Testing whether energies add for a Coulomb-plus-quartic potential in three dimensions

(a) A particle in three dimensions has H = −∇² + V with V = r⁴/4 − 2/r (ħ²/2m = 1). E₀ is its lowest energy with angular momentum ℓ = 3. Writing ψ = r³Yf(r), with Y a spherical harmonic, makes f a radial function in 9 dimensions, with ∇²f = f″ + 8f′/r and weight r⁸. Let e₁ and e₂ be the corresponding energies with V replaced by V₁ = r⁴/4 and by V₂ = −2/r. Prove or refute the claim E₀ ≥ e₁ + e₂.
(b) As in (a), with V = r⁴/4 − 10/r and V₂ = −10/r.

Bounds are rounded outwards (lower ones down, upper ones up). Percentages and bounds on e₁ + e₂ come from the rounded numbers as printed.

(a) Adding the two Hamiltonians counts the kinetic energy twice, so the claim is not automatic. For real W(r), integrating ‖f′ + Wf‖² by parts gives H = A†A + U, with A = d/dr + W and U = V + div W − W², where div W = W′ + 8W/r (it is enough to treat f that vanish near r = 0). As A†A ≥ 0, H ≥ inf U, and a number lies under U if the difference can be written with no negative term.

For V₁. With W = br² + a, U = (1/4 − b²)r⁴ − 2abr² + 10br − a² + 8a/r, and inf U is largest near a = 0.830 and b = 0.493. For W = 12r²/25 + 22/25,
  div W = 24r/5 + 176/(25r) and W² = 144r⁴/625 + 528r²/625 + 484/625
  U = 49r⁴/2500 − 528r²/625 + 24r/5 − 484/625 + 176/(25r)
  r(U − 231/25) = 49r⁵/2500 − 528r³/625 + 24r²/5 − 6259r/625 + 176/25 = (r − 2)²[(49/2500)r(r − 2)² + (98/625)(r − 215/98)² + 26339/245000] + (5929/5000)(r − 134/77)² ≥ 0
so e₁ ≥ 231/25 = 9.24.

For V₂. With W = a, U = −a² + (8a − 2)/r, and inf U is largest near a = 0.250. For W = 1/4,
  div W = 2/r and W² = 1/16
  U = −1/16
so e₂ ≥ −1/16 > −0.07.

For V. The state f = e^(−a²r²/2) has ⟨rⁿ⁺²⟩/⟨rⁿ⟩ = (n + 9)/(2a²) and ⟨r⟩ = 128/(35√π·a), and kinetic energy 9a²/2. So ⟨H⟩ = 9a²/2 + 99/(16a⁴) − 64a/(35√π), which has a minimum near a = 1.20, and a = 5/4 gives E₀ ≤ 225/32 + 1584/625 − 16/(7√π) < 8.28.

So E₀ ≤ 8.28 < 9.17 ≤ e₁ + e₂, and the claim is false. Numerically (uncertified) e₁ ≈ 9.401, e₂ ≈ −0.062 and E₀ ≈ 8.191, so the sum is off by 18% of the kinetic energy (6.48).

(b) For V₁. With W = ar, U = r⁴/4 − a²r² + 9a, and inf U is largest near a = 1.31. For W = 4r/3,
  div W = 12 and W² = 16r²/9
  U = r⁴/4 − 16r²/9 + 12
  U − 53/6 = r⁴/4 − 16r²/9 + 19/6 = (1/4)(r² − 32/9)² + 1/162 ≥ 0
so e₁ ≥ 53/6 > 8.83.

For V₂. With W = a, U = −a² + (8a − 10)/r, and inf U is largest near a = 1.25. For W = 5/4,
  div W = 10/r and W² = 25/16
  U = −25/16
so e₂ ≥ −25/16 > −1.57.

For V. The state f = e^(−a²r²/2) has ⟨rⁿ⁺²⟩/⟨rⁿ⟩ = (n + 9)/(2a²) and ⟨r⟩ = 128/(35√π·a), and kinetic energy 9a²/2. So ⟨H⟩ = 9a²/2 + 99/(16a⁴) − 64a/(7√π), which has a minimum near a = 1.30, and a = 4/3 gives E₀ ≤ 8 + 8019/4096 − 256/(21√π) < 3.09.

So E₀ ≤ 3.09 < 7.26 ≤ e₁ + e₂, and the claim is false. Numerically (uncertified) e₁ ≈ 9.401, e₂ ≈ −1.562 and E₀ ≈ 3.051, so the sum is off by 62% of the kinetic energy (7.68).